The magnetization curve of a spin-(½, 1, ½, ½) Heisenberg strip with four sites, one triangle and one hexagon per cell

Each cell n ∈ ℤ has spins aₙ, bₙ, cₙ and dₙ of lengths ½, 1, ½ and ½ (ħ = 1), and

H = H₀ − h Sᶻ_total, with H₀ = Σₙ [aₙ·bₙ + aₙ·cₙ + cₙ·aₙ₊₁ + bₙ·dₙ + dₙ·bₙ₊₁ + cₙ·cₙ₊₁].

Bound M, the ground state's Sᶻ per cell, for h ≥ 0.

Bounds on energies, M and h are rounded outwards (lower ones down, upper ones up). Widths come from the printed bounds.

Let e(h) be the ground-state energy per cell. At h = 2.4, the translates of

K = a₂·b₂ + a₂·c₂ + c₁·a₂ + 0.5 b₁·d₁ + 0.5 b₂·d₂ + d₁·b₂ + c₁·c₂ − 2.4 aᶻ₂ − 0.25 bᶻ₁ − 2.15 bᶻ₂ − 1.2 cᶻ₁ − 1.2 cᶻ₂ − 1.75 dᶻ₁ − 0.65 dᶻ₂

add up to H. The lowest sectors of K begin at −4.356 for total Sᶻ = ½ (66 states), −4.517 for 3/2 (47), −4.585 for 5/2 (23) and −4.413 for 7/2 (7). So e(2.4) ≥ −4.585.

Below, L ≤ e comes in the same way from clusters of up to ten spins, with optimized weights. These are separate certificates, which are not printed, and L(2.4) = −4.481 improves on the bound from K. A matrix-product state with ⟨H₀⟩ ≤ ε and magnetization m (both rounded safely) gives e ≤ U = ε − hm, rounded up. Reversing all spins shows that M ≥ 0 for h > 0. A ground state at h is a trial state at h′, so (h′ − h)M ≤ U(h) − L(h′), and the best h′ on each side gives the last column. A cluster certificate proves M = 2.5 for h > 3.415.

h | ε | m | U | L | proved M
0 | −2.7989 | 0.0097 | −2.7989 | −2.93 | within ±0.40
0.3 | −2.784 | 0.2113 | −2.8473 | −2.965 | 0 to 0.52
0.6 | −2.6882 | 0.4073 | −2.9325 | −3.043 | 0.004 to 0.66
0.9 | −2.6312 | 0.5 | −3.0812 | −3.154 | 0.19 to 0.76
1.2 | −2.5193 | 0.5955 | −3.2339 | −3.326 | 0.31 to 0.94
1.5 | −2.2617 | 0.7883 | −3.4441 | −3.535 | 0.48 to 1.12
1.8 | −1.9695 | 0.9648 | −3.7061 | −3.793 | 0.63 to 1.30
2.1 | −1.5526 | 1.1783 | −4.027 | −4.111 | 0.82 to 1.48
2.4 | −0.9283 | 1.454 | −4.4179 | −4.481 | 1.04 to 1.66
2.7 | −0.5246 | 1.6099 | −4.8713 | −4.915 | 1.30 to 1.87
3 | 0.3622 | 1.9218 | −5.4032 | −5.431 | 1.62 to 2.14
3.3 | 1.2897 | 2.2155 | −6.0214 | −6.045 | 1.96 to 2.43
3.6 | 2.25 | 2.5 | −6.75 | −6.75 | 2.5

The trial magnetization rises at every step of this grid until it saturates.

At h = 1.8, the rows 1.2 and 2.4 give (−3.326 + 3.7061)/0.6 ≤ M ≤ (−3.7061 + 4.481)/0.6. That interval depends on the cluster (a run of sites in the order a₁, b₁, c₁, d₁, a₂, …) as follows. The row b₁…d₂ beats the −4.585 of K on the same cluster, because K has simple weights in place of the optimal ones.

best of up to three clusters of each length, by the sum of both L | L(1.2) | L(2.4) | M(1.8) | width, as a part of saturation | time
c₁…d₂ | −3.629 | −4.65001 | 0.12 to 1.58 | 58% | 0.07 s
b₁…d₂ | −3.404 | −4.53 | 0.50 to 1.38 | 35% | 0.3 s
a₁…d₂ | −3.395 | −4.526 | 0.51 to 1.37 | 34% | 0.4 s
c₁…c₃ | −3.348 | −4.504 | 0.59 to 1.33 | 30% | 0.7 s
first table (up to 10 spins) | −3.326 | −4.481 | 0.63 to 1.30 | 27% | 2 s

The rounded table can't prove an exactly flat plateau, but it limits how wide one can be. A state of magnetization M has ⟨H₀⟩ ≥ L + hM for every row of the first table. To be a ground state it must lie at or below every trial energy, which is possible only between the fields listed here for chosen values of M.

M | ⟨H₀⟩ ≥ | lowest h | highest h
1/2 | −2.704 | (−2.704 + 2.784)/(0.5 − 0.2113) ≥ 0.27 | (−2.2617 + 2.704)/(0.7883 − 0.5) ≤ 1.54
3/2 | −0.865 | (−0.865 + 1.5526)/(1.5 − 1.1783) ≥ 2.13 | (0.3622 + 0.865)/(1.9218 − 1.5) ≤ 2.91